Barta's bound for the XY model on a triangulated polyhedron with 11 vertices

For 11 spins 1/2, H = Σ (−SᵢˣSⱼˣ − SᵢʸSⱼʸ) over 27 bonds: the path 1–2–…–11, 1–4, 1–6, 2–4, 2–6, 2–7, 2–11, 3–9, 3–11, 4–6, 4–9, 5–8, 5–9, 6–8, 7–11, 8–10, 8–11, 9–11. Bound the lowest energy E with total Sᶻ = 1/2, and the step from E to the lowest energy with Sᶻ = 3/2.

Bounds are rounded outwards (lower ones down, upper ones up) unless marked “about”, and the stars' minima are rounded down. Errors and the step's range come from the printed bounds.

Every exchange element is −1/2, though the graph has odd loops, so E ≥ min Hψ/ψ for any ψ > 0 on the 462 configurations with 5 spins down. If a counts antiparallel bonds, ψ = 1 has Hψ/ψ = −0.5a. As a is at most 18 and averages 27×2×5×6/(11×10) = 162/11, −9 ≤ E ≤ −7.363.

Take ψ = tᵃ with t = 1.1. Exchanging an antiparallel bond's spins adds −½t^(the change in a) to the diagonal energy. The worst configuration at each a:
a | configurations | down spins of the worst | Hψ/ψ
18 | 13 | {2,4,6,8,9} | −½(5 + 4t⁻¹ + 6t⁻² + t⁻³ + 2t⁻⁴) ≥ −7.857
17 | 72 | {2,4,6,8,10} | −½(2t + 8 + t⁻¹ + 4t⁻² + 2t⁻³) ≥ −7.959
16 | 93 | {3,4,6,8,9} | −½(4t² + 2t + 4 + 2t⁻¹ + 2t⁻² + 2t⁻⁴) ≥ −7.939
15 | 108 | {2,3,4,6,10} | −½(7t² + t + 2 + 4t⁻¹ + t⁻³) ≥ −7.979
14 | 69 | {3,5,6,7,8} | −½(2t³ + 8t² + 4t⁻²) ≥ −7.824
13 | 36 | {1,4,5,8,9} | −½(2t⁴ + t³ + 5t² + t + 1 + 2t⁻¹ + t⁻²) ≥ −7.527
12 | 35 | {4,5,6,8,9} | −½(4t⁴ + 4t² + 4t) ≥ −7.549
11 | 30 | {1,5,6,7,8} | −½(6t⁴ + t³ + 2t² + 2t) ≥ −7.368
9 | 6 | {1,2,3,4,6} | −½(3t⁶ + 4t⁴ + 2t²) ≥ −6.796
So E ≥ −7.979. Raising t worsens the row a = 15, and lowering it a = 17. Numerically, those values of a hold 22% and 24% of the true state's weight.

For comparison, a star of d bonds with Sᶻ = m has its lowest level at −Δ/4 − ½√((d+1)²/4 + (Δ² − 1)m²) if |m| ≤ (d − 1)/2, where Δ = 0 is the zz coupling. Its polarized states, at Δd/4, lie higher. H is half the sum of the stars of 3, 4 and 6 bonds around every site, with the minima −4/4, −½√(2.5² − 1×0.5²) and −½√(3.5² − 1×0.5²), so E ≥ ½(−2×1 − 3×1.225 − 6×1.733) = −8.0365.

The eigenvector certifies −7.56714 ≤ E ≤ −7.56713. Barta's and Rayleigh's bounds, each optimized, with parameters counted after symmetry and errors relative to that upper end:
  tᵃ (1 parameter): −7.968 (5.3%) and −7.555 (0.16%)
  a factor per bond and site (6 parameters): −7.760 (2.5%) and −7.5633 (0.051%)
  + pairs at distance 2 (9 parameters): −7.633 (0.87%) and −7.56684 (0.0038%)
  + all pairs (9 parameters): −7.633 (0.87%) and −7.56684 (0.0038%)
Rayleigh's best t is about 1.120, and at its unrounded value Barta's bound is about −8.1.

With 4 spins down, such functions give [−7.157, −7.09511]. So by them alone the step lies between −7.157 + 7.56684 = 0.40984 and −7.09511 + 7.633 = 0.53789. That sector's eigenvector certifies [−7.09538, −7.09537], and the two eigenvectors narrow the difference to [0.47175, 0.47177].